Free energy of the Ising antiferromagnet on the Union Jack lattice with two types of bond

The infinite Union Jack lattice has sites A and B in each cell (x,y). With a bare letter meaning cell 0, the bonds of type 1 are the translates of A–B, A–B(−1,0), A–B(0,−1) and A–B(−1,−1); those of type 2 are the translates of A–A(1,0) and A–A(0,1). Each site has a spin + or −, and δᵢⱼ is 1 for equal spins and 0 otherwise. The Boltzmann weight has a factor (4/5)^δᵢⱼ for each bond of type 1 and (5/6)^δᵢⱼ for each bond of type 2. Up to a shift of the energy's zero, that is H = −ΣJσᵢσⱼ with βJ₁ = −0.112 and βJ₂ = −0.091. Z sums these weights on a box of N sites with free boundaries. Bound p = lim (ln Z)/N, which is −βf per site.

Bounds are rounded outwards (lower ones down, upper ones up). Gaps and percentages come from the printed numbers, unless stated otherwise.

The best product state found is uniform. By Gibbs–Bogoliubov, p is at least any state's entropy plus its mean log weight, here ln 2 + ln(4/5) + (1/2) ln(5/6), so p ≥ 0.3788.

Order the sites by y, then x, then letter, and write the weight as a product of one factor W per site, which depends on that site and on a few earlier ones, its shield. Summing over the last site turns its W into a number R(shield), and so on backwards, so each site multiplies Z by between min R and max R. Moving a positive factor from some sites in one W to their translates in another leaves p unchanged, and can make R more even. Each site is numbered 0, and its shield 1, 2, … is the first k of its list, but always includes those before the semicolon, with which it interacts.
A: B(−1,0), A(−1,0), B(0,−1), A(0,−1), B(−1,−1); B(1,−1), A(1,−1), B(2,−1), B(−2,0), A(2,−1), B(3,−1), B(−3,0)
B: A; B(−1,0), B(1,−1), B(0,−1), A(1,−1), B(2,−1), B(−2,0), A(2,−1), A(−1,0), B(3,−1), A(3,−1), B(−3,0)
Shield states are listed up to reversing all spins.

With nothing moved, only the sites that interact with site 0 matter.
A: W = (4/5)^(δ₀₁ + δ₀₃ + δ₀₅) · (5/6)^(δ₀₂ + δ₀₄), so R(+++++) = 0.356 + 1 = 1.356, R(++++−) = R(++−++) = R(+−−−−) = 0.444 + 0.800 = 1.244, R(+++−+) = R(+−+++) = 0.427 + 0.833 = 1.260, R(++−+−) = R(+−+−−) = R(+−−−+) = 0.556 + 0.640 = 1.196, R(+−+−+) = 0.512 + 0.694 = 1.206, and otherwise R = 1.200.
B: W = (4/5)^δ₀₁, and R = 4/5 + 1 = 9/5 always.
Hence, rounding outwards, 1.195 × 9/5 ≤ e^(2p) ≤ 1.356 × 9/5, and 0.382 ≤ p ≤ 0.447.

At k = 1, move factors from 2,5 of A to 0,3 of A; 4,5 of A to 0,1 of A and 3,4 of A to 0,1 of B.
A: W = (4/5)^(δ₀₁ + δ₀₃ + δ₀₅) · (5/6)^(δ₀₂ + δ₀₄) · (26/25)^(δ₀₃ − δ₂₅) · (27/26)^(δ₀₁ − δ₄₅) · (28/29)^δ₃₄, so R(+++++) = 1.237, R(++++−) = 1.236, R(+++−+) = 1.244, R(+++−−) = 1.197, R(++−++) = 1.198, R(++−+−) = 1.243, R(++−−+) = 1.158, R(++−−−) = 1.159, R(+−+++) = 1.203, R(+−++−) = 0.535 + 0.619 = 1.154, R(+−+−+) = 0.553 + 0.694 = 1.247, R(+−+−−) = 1.154, R(+−−++) = 1.201, R(+−−+−) = 1.199, R(+−−−+) = 1.200, R(+−−−−) = 1.156.
B: W = (4/5)^δ₀₁ · (29/28)^δ₀₁, and R = 29/35 + 1 = 64/35 always.
Hence, rounding outwards, 1.153 × 64/35 ≤ e^(2p) ≤ 1.248 × 64/35, and 0.372 ≤ p ≤ 0.413.

Next, arbitrary moved factors are optimized for each side separately, the lower one by a local search. The upper bound is then the Markov entropy decomposition, which replaces the entropy per site by that of a site given its shield. Gaps are relative to Δ = p − 0.3788, the gain over uniformly random states, which is 0.0147 at the midpoint of the best bounds.
k | shield states | p ≥ | p ≤ | gap/Δ | time
1 | 17 | 0.383 | 0.411 | 190% | 0.08 s
2 | 18 | 0.384 | 0.403 | 129% | 0.08 s
3 | 20 | 0.384 | 0.402 | 122% | 0.09 s
4 | 24 | 0.385 | 0.401 | 109% | 0.1 s
6 | 64 | 0.3901 | 0.3968 | 46% | 0.1 s
8 | 256 | 0.3928 | 0.3942 | 9.5% | 0.2 s
10 | 1,024 | 0.39341 | 0.39355 | 0.95% | 0.8 s
12 | 4,096 | 0.393437 | 0.393531 | 0.64% | 15 s

Adding B(−1,0) for B at k = 2 divides the gap by 1.5, while adding B(1,−1) for B at k = 3 removes 5.3% of it. The Bethe approximation, 0.3954, lies 13% of Δ above the best upper bound. At k = 8, the upper bound is 0.447 with nothing moved, no better with one-site factors, 0.3943 with pairs, no better with triples and 0.3942 with four-site factors, as with all factors. Leaving one site that doesn't interact with site 0 out of a k = 8 shield raises the unrounded upper bound by these shares of Δ: for A, B(1,−1) 19%, A(1,−1) 18%, B(2,−1) 0.17%; for B, B(−1,0) 17%, B(1,−1) 29%, B(0,−1) 30%, A(1,−1) 22%, B(2,−1) 0.55%, B(−2,0) 0.27%, A(2,−1) 0.81%.

The local distribution that attains the k = 12 upper bound has, uncertified, ⟨δᵢⱼ⟩ = 0.453 on type 1 and ⟨δᵢⱼ⟩ = 0.464 on type 2, against 0.500 and 0.500 in the product state. With the weight (5/6)^(δᵢⱼ) changed to w^(δᵢⱼ), w = 125/153 gives p ≤ 0.384405 and w = 17/20 gives p ≤ 0.402767. As p is convex in ln w, with slope ⟨δᵢⱼ⟩ on type 2, chords to p ≥ 0.393437 prove 0.456 ≤ ⟨δᵢⱼ⟩ ≤ 0.472, averaged over bonds of type 2.